Temple and Schur bounds for Fe₃Cu as a centred triangle

Sites 1, 2, 4 are Fe³⁺ (s = 5/2); site 3 is Cu²⁺ (s = 1/2). H = Σ J Sᵢ·Sⱼ over 6 bonds (model values, cm⁻¹):
J = 60 on 2–4
J = 50 on 3–4
J = 36 on 2–3
J = 20 on 1–2, 1–3, 1–4
Bound E(S), the lowest energy of total spin S, and find the ground state's spin.

Bounds are rounded outwards (lower ones down, upper ones up), and the squared elements w and the terms of Schur's sum are rounded up. Errors and differences come from the printed numbers.

With S(…) summing spins, H is H₀ = 36 S₂·S₃ + 60 S(2,3)·S₄ + 20 S₁·S(2,3,4) plus V = −10 S₃·S₄. If S(2,3) and S(2,3,4) have spins a and b, H₀ has Kambe's levels ε = −12 a(a+1) + 20 b(b+1) + 10 S(S+1) − 521. Also −10 S₃·S₄ ≥ −10×(1/2)×(5/2) = −12.5.

By Weyl, a sector's nth level is at least its nth ε − 12.5; ρ is this bound for n = 2. Its first Kambe state has ⟨H⟩ = η ≥ E, where each bond of V adds J × projection factors × the dot product of the groups it joins. V's squared elements w to other states follow from 6j symbols, and only nonzero ones are listed. Temple gives E ≥ η − Σw/(ρ − η) if η < ρ. The Schur complement gives E ≥ L if L < ρ and Σ w/(ε − 12.5 − L) ≤ η − L.

S = 2, 10 multiplets: (a, b) = (3, 1/2) at ε = −590, (3, 3/2) at −530, (2, 1/2) at −518, (2, 3/2) at −458, …
  η = −590 − 10×(1/6)×(−10) = −1720/3, between −573.3334 and −573.3333, and ρ = −542.5.
  To (2, 1/2) at −518: w = 10²×35/144 < 24.31
  Temple: E ≥ −573.3334 − 24.31/30.8333 ≥ −574.122.
  Schur: L = −573.894 works, as 24.31/43.394 ≤ 0.5603 ≤ 0.5606.

S = 1, 6 multiplets: (a, b) = (3, 3/2) at ε = −570, (2, 3/2) at −498, (3, 5/2) at −470, (2, 5/2) at −398, …
  η = −570 − 10×(1/6)×(−17/2) = −3335/6, between −555.83334 and −555.83333, and ρ = −510.5.
  To (2, 3/2) at −498: w = 10²×8/9 < 88.889
  Temple: E ≥ −555.83334 − 88.889/45.33333 ≥ −557.795.
  Schur: L = −557.716 works, as 88.889/47.216 ≤ 1.88261 ≤ 1.88266.

Diagonalization certifies −573.88303 ≤ E(2) ≤ −573.88302. Errors from that upper end, relative to η − E ≈ −573.3333 + 573.88302 = 0.54972, with Schur and Ritz keeping the lowest Kambe states exactly:
  Weyl: ≥ −602.5 (5206%)
  Temple: ≥ −574.122 (43%)
  1 to 2 states: ≥ −573.894 (2.0%), ≤ −573.3333 (100%)
  3 states: ≥ −573.88303 (<0.01%), ≤ −573.88302 (<0.01%)
Second-order perturbation theory, −573.3333 − 24.31/72 ≈ −573.671, is too high by 39% of η − E.

For other spins Weyl gives E(3) ≥ −542.5 from (3, 1/2), E(0) ≥ −502.5 from (3, 5/2), E(4) ≥ −402.5 from (3, 3/2), and no less for the rest. So S = 2 is lowest, by between −557.716 + 573.88302 = 16.16702 and −555.83333 + 573.88303 = 18.0497 cm⁻¹.